Bound states of a network with five attractive vertices and two leads

The wires are AB, AC, AD, BG, CL, DE, DF, EH, FG, HI, HJ, IJ, IL, JK, KM, LM of length 1. Half-infinite leads start at G and K. A continuous ψ has the energy ∫ψ′² + Σαψ(vertex)², with α = −2 at B, D and J; α = −1 at F and M; α = 0 at A, H and I; α = 1 at C, E, G, K and L. Count the levels λ = −κ² below the continuum, and bound them.

Bounds on λ and κ are rounded outwards (lower ones down, upper ones up), and for the supersolution κ coth κℓ is rounded down and κ/sinh κℓ up. Percentages and factors come from the printed bounds, and are rounded up.

For given vertex values, named after the vertices, the least energy is approached with ψ linear on the wires and nearly constant on the leads:

3A² + 3C² + D² + 3E² + F² + 3G² + 3H² + 3I² + J² + 3K² + 4L² + M² − 2AB − 2AC − 2AD − 2BG − 2CL − 2DE − 2DF − 2EH − 2FG − 2HI − 2HJ − 2IJ − 2IL − 2JK − 2KM − 2LM
= 3(C − A/3 − L/3)² + 3(E − D/3 − H/3)² + (F − D − G)² + 2(G − B/2 − D/2)² − (1/2)(B + 2A + D)² + (14/3)(A − L/14)² − (1/3)(D + H)² + 3(H − I/3 − J/3)² + (8/3)(I − J/2 − 3L/8)² + 3(K − J/3 − M/3)² − (1/3)(J + 3L/2 + M)² + (225/56)(L − 28M/225)² + (211/225)M².

With three negative squares, there are exactly three negative levels.

Cutting every wire at its midpoint lowers all levels, and forcing ψ = 0 at a vertex's neighbours raises the lowest. Either way, each attractive vertex is left at the centre of a star, whose κ solves one equation.

vertex | cut star | pinned star
B | κ[2 tanh(κ/2)] = 2, κ ≤ 1.544 | unbound: Σ1/ℓ = 2 ≥ 2
D, J | κ[3 tanh(κ/2)] = 2, κ ≤ 1.223 | unbound: Σ1/ℓ = 3 ≥ 2
F, M | κ[2 tanh(κ/2)] = 1, κ ≤ 1.044 | unbound: Σ1/ℓ = 2 ≥ 1

So λ₁ ≥ −2.39. No pinned star binds, though the network does.

For given vertex values, the least energy plus κ²∫ψ² is a quadratic form. Its matrix Q has the diagonal α + κ×(leads) + Σκ coth κℓ and the off-diagonals −κ/sinh κℓ. At κ = 0.93, (κ coth κℓ, κ/sinh κℓ) is (1.272, 0.870) for ℓ = 1. Rounded down and applied to (35, 101, 10, 42, 12, 40, 28, 5, 3, 5, 2, 3, 3), Q gives

A: 3.816×35 − 0.870×(101 + 10 + 42) = 0.45
B: 0.544×101 − 0.870×(35 + 28) = 0.134
C: 3.544×10 − 0.870×(35 + 3) = 2.38
D: 1.816×42 − 0.870×(35 + 12 + 40) = 0.582
E: 3.544×12 − 0.870×(42 + 5) = 1.638
F: 1.544×40 − 0.870×(42 + 28) = 0.86
G: 4.474×28 − 0.870×(101 + 40) = 2.602
H: 3.816×5 − 0.870×(12 + 3 + 5) = 1.68
I: 3.816×3 − 0.870×(5 + 5 + 3) = 0.138
J: 1.816×5 − 0.870×(5 + 3 + 2) = 0.38
K: 4.474×2 − 0.870×(5 + 3) = 1.988
L: 4.816×3 − 0.870×(10 + 3 + 3) = 0.528
M: 1.544×3 − 0.870×(2 + 3) = 0.282

Such a positive vector with no negative row (a supersolution) makes Q positive semidefinite, so λ₁ ≥ −0.8649. In general Q has one negative pivot for each level below −κ². Take the pivots from A to M.

At κ = 0.92 they are 3.80, 0.335, 3.22, 1.45, 3.01, 0.920, 0.071, 2.18, 3.45, 1.02, 3.71, 1.37, 0.509, and at 0.919 the negative one is L's −532, so −0.8464 ≤ λ₁ ≤ −0.8445.
At κ = 0.554 they are 3.30, −0.073, 3.95, 1.91, 2.73, 0.645, 6.96, 2.86, 2.98, 0.447, 1.73, 2.95, 0.0052, and at 0.553 the negative ones are B's −0.074 and M's −0.0084, so −0.3070 ≤ λ₂ ≤ −0.3058.
At κ = 0.341 they are 3.12, −0.232, 3.18, 1.21, 2.28, 0.010, −10.1, 9.81, 3.02, 0.631, 1.89, 3.06, 0.033, and at 0.34 the negative ones are B's −0.23, G's −15 and M's −0.00059, so −0.11629 ≤ λ₃ ≤ −0.11560.

Against those upper bounds, κ² of the deepest cut stars overstates the binding energies by at most a factor of 2.9, a factor of 4.9 and a factor of 13, and the supersolution, with κ set just above the numerical ground state's, overstates the first by at most 2.5%.